Second-order bounds on the spatial extent of pyridazine

Pyridazine, C₄H₄N₂, is the planar ring N–N–CH–CH–CH–CH, numbered 1 to 6 in that order. The ring atoms lie on a circle in the yz plane, with z pointing from its centre to the middle of N1–N2 and numbers increasing from +z towards +y, and outside bonds are radial. Its bonds, and their symmetric copies, are N1–N2 = 1.32, N2–C3 = 1.33, C3–C4 = 1.40, C4–C5 = 1.39 and C–H = 1.09 Å. Ĥ is the Coulomb Hamiltonian of 6 π electrons (36 more are frozen) in 6 orbitals: π₁² π₂² π₃² of Hartree–Fock (RHF) in cc-pVDZ, and the 3 virtual π combinations closest to the STO-3G space. Its rounded integrals define a finite-basis problem, not the continuum one. Energies are in Eh, with totals counted from E(RHF) = −262.667 Eh. The Fock levels are π₁ −0.575 (26% each on N1 and N2), π₂ −0.398 (33% each on C4 and C5), π₃ −0.383 (32% each on C3 and C6), π₄ 0.180 (25% each on N1 and N2), π₅ 0.206 (34% each on C3 and C6) and π₆ 0.423 (20% each on C4 and C5). Percentages are uncertified weights of orbitals on atoms and, below, of vectors in excitations i → a of the RHF determinant (only the largest are listed).

ψ is the lowest of 92 ¹A₁ states (in C₂v), and A is the spatial extent, Σr² over the 6 active electrons, about the centre of nuclear charge (in a₀²). Operators are projected on these states. Enclose ⟨A⟩ in ψ with a width quadratic in the error of the trial states φ: the normalized Møller–Plesset wavefunctions through a given order. A sharp floor under the second level may be used. Bounds are rounded outwards. Widths are taken from the printed bounds; other table entries, intermediate steps and diagnostics use unrounded values.

As exceptions, shares of the width and ratios quoted in the text come from the printed numbers. The bound s on the sine of φ's angle to ψ is rounded up.

The one-electron matrix of A has the rounded eigenvalues 8.859, 8.973, 9.283, 9.385, 10.025, 10.26. Filling the unrounded ones from either end with 3 pairs gives A₋ = 54.22 ≤ A ≤ A₊ = 59.35. The second ¹A₁ level (44% π₃ → π₄), rounded down, is β = 0.164. A verified Cholesky factorization of Ĥ − β plus a rank-one term proves that only ψ lies below it (this step needs the whole matrix, and is not timed below). Let E and a be the means in φ, r = (Ĥ − E)φ, σ = ‖r‖ and f = (A − a)φ. By Temple and Eckart, the sine of φ's angle to ψ is at most s = σ/√(σ² + (β − E)²).

For x ⊥ φ, subtracting [Ĥ, |x⟩⟨φ| − |φ⟩⟨x|] from A leaves ⟨A⟩ unchanged since ψ is an eigenstate (the hypervirial theorem). In φ, the mean becomes a′ = a − 2⟨r, x⟩ and the spread ρ = ‖f − Kx‖, where K is Ĥ − E projected off φ. Splitting ψ along and across φ then puts ⟨A⟩ between a′ ∓ 2sρ + s²(A∓ − a′ ∓ 2σ‖x‖), and solving Kx ≈ f removes the term linear in s.

Order 6 has E = −0.0769 and σ = 0.006313, so s = 0.006313/√(0.006313² + 0.2409²) < 0.0263. It has a = 58.16035, ‖f‖ = 0.6258 and ⟨r, f⟩ = 0.000972. On f, K has mean 0.63769 and root mean square 0.66973, so the best multiple is x = (0.63769/0.66973²) f = 1.42 f, with ρ = 0.6258×√(1 − (0.63769/0.66973)²) ≈ 0.191. With x minimizing ρ among m vectors f, Kf, …:
m | ms | ρ | ‖x‖ | a′ | 2sρ | lower | upper
0 | – | 0.626 | 0 | 58.16035 | 0.0328 | 58.124 | 58.194
1 | 0.9 | 0.191 | 0.890 | 58.15759 | 0.0100 | 58.144 | 58.169
2 | 3 | 0.0651 | 1.04 | 58.15702 | 0.00341 | 58.150 | 58.162
4 | 6 | 0.0238 | 1.08 | 58.15725 | 0.00125 | 58.1532 | 58.1594
8 | 8 | 0.00272 | 1.09 | 58.15734 | 0.000142 | 58.1544 | 58.1584
16 | 11 | 4.68×10⁻⁶ | 1.10 | 58.15733 | 2.45×10⁻⁷ | 58.1546 | 58.1582

At m = 8 the bounds are 58.15734 − 0.000142 − 0.000687×(3.937 + 0.014) and 58.15734 + 0.000142 + 0.000687×(1.193 + 0.014). The two terms in ρ are then 7.1% of the width, against 94% at m = 0. The last x is 30% π₃ → π₄, 18% π₃ → π₆ and 12% π₂ π₃ → π₄ π₅, and its largest contributions to a′ − a are −0.00084 (π₂ π₃ → π₄ π₅), −0.00042 (π₂² → π₄²) and −0.00040 (π₁ π₂² π₃ → π₄² π₅ π₆).

Diagonalization gives 58.15724, from which these errors are counted. Each row uses the first m within 15% of its best width (before clipping to A's range), and the last column divides its width by 0.123, the distance from RHF's 58.280 to the uncertified true 58.157 (A₋ or A₊ marks a bound no better than that):
φ | dimension | σ | s | error of a | of the last a′ | width at m = 0 | m used | lower | upper | relative width
RHF | 1 | 0.244 | 0.831 | 0.12 | 0.14 | 4.8 | 1 | 54.7 | A₊ | 38
order 1 | 30 | 0.109 | 0.441 | 0.080 | 0.035 | 2.1 | 2 | 57.2 | 58.6 | 11
order 2 | 87 | 0.0618 | 0.255 | 0.047 | 0.012 | 0.93 | 4 | 57.89 | 58.27 | 3.1
order 3 | 92 | 0.0362 | 0.150 | 0.027 | 0.0039 | 0.49 | 4 | 58.06 | 58.20 | 1.1
order 4 | 92 | 0.0208 | 0.0863 | 0.014 | 0.0012 | 0.26 | 8 | 58.128 | 58.169 | 0.33
order 6 | 92 | 0.00631 | 0.0263 | 0.0031 | 8.4×10⁻⁵ | 0.070 | 8 | 58.1544 | 58.1584 | 0.033
order 8 | 92 | 0.00164 | 0.00680 | 0.00034 | 3.5×10⁻⁶ | 0.019 | 16 | 58.15706 | 58.15731 | 0.0020

From order 1 to order 8, s falls 65-fold, the plain width 110-fold and the corrected one 5600-fold. The RHF value, 58.280458, is first excluded by order 2, and order 8 proves that correlation in this space lowers ⟨A⟩ by 0.12314 to 0.12340 a₀². Of the uncertified shift, −0.123, changes of occupation (chiefly π₁ −0.044, π₂ −0.086, π₃ −0.084, π₄ +0.096 and π₅ +0.081) supply −0.138. The other 0.015 is off-diagonal, A_pq times the density matrix, with its largest terms from π₁–π₂ (2×0.244×0.0154 ≈ 0.0075), π₁–π₅ (2×0.174×0.0119 ≈ 0.0041) and π₂–π₅ (2×0.133×0.0153 ≈ 0.0041).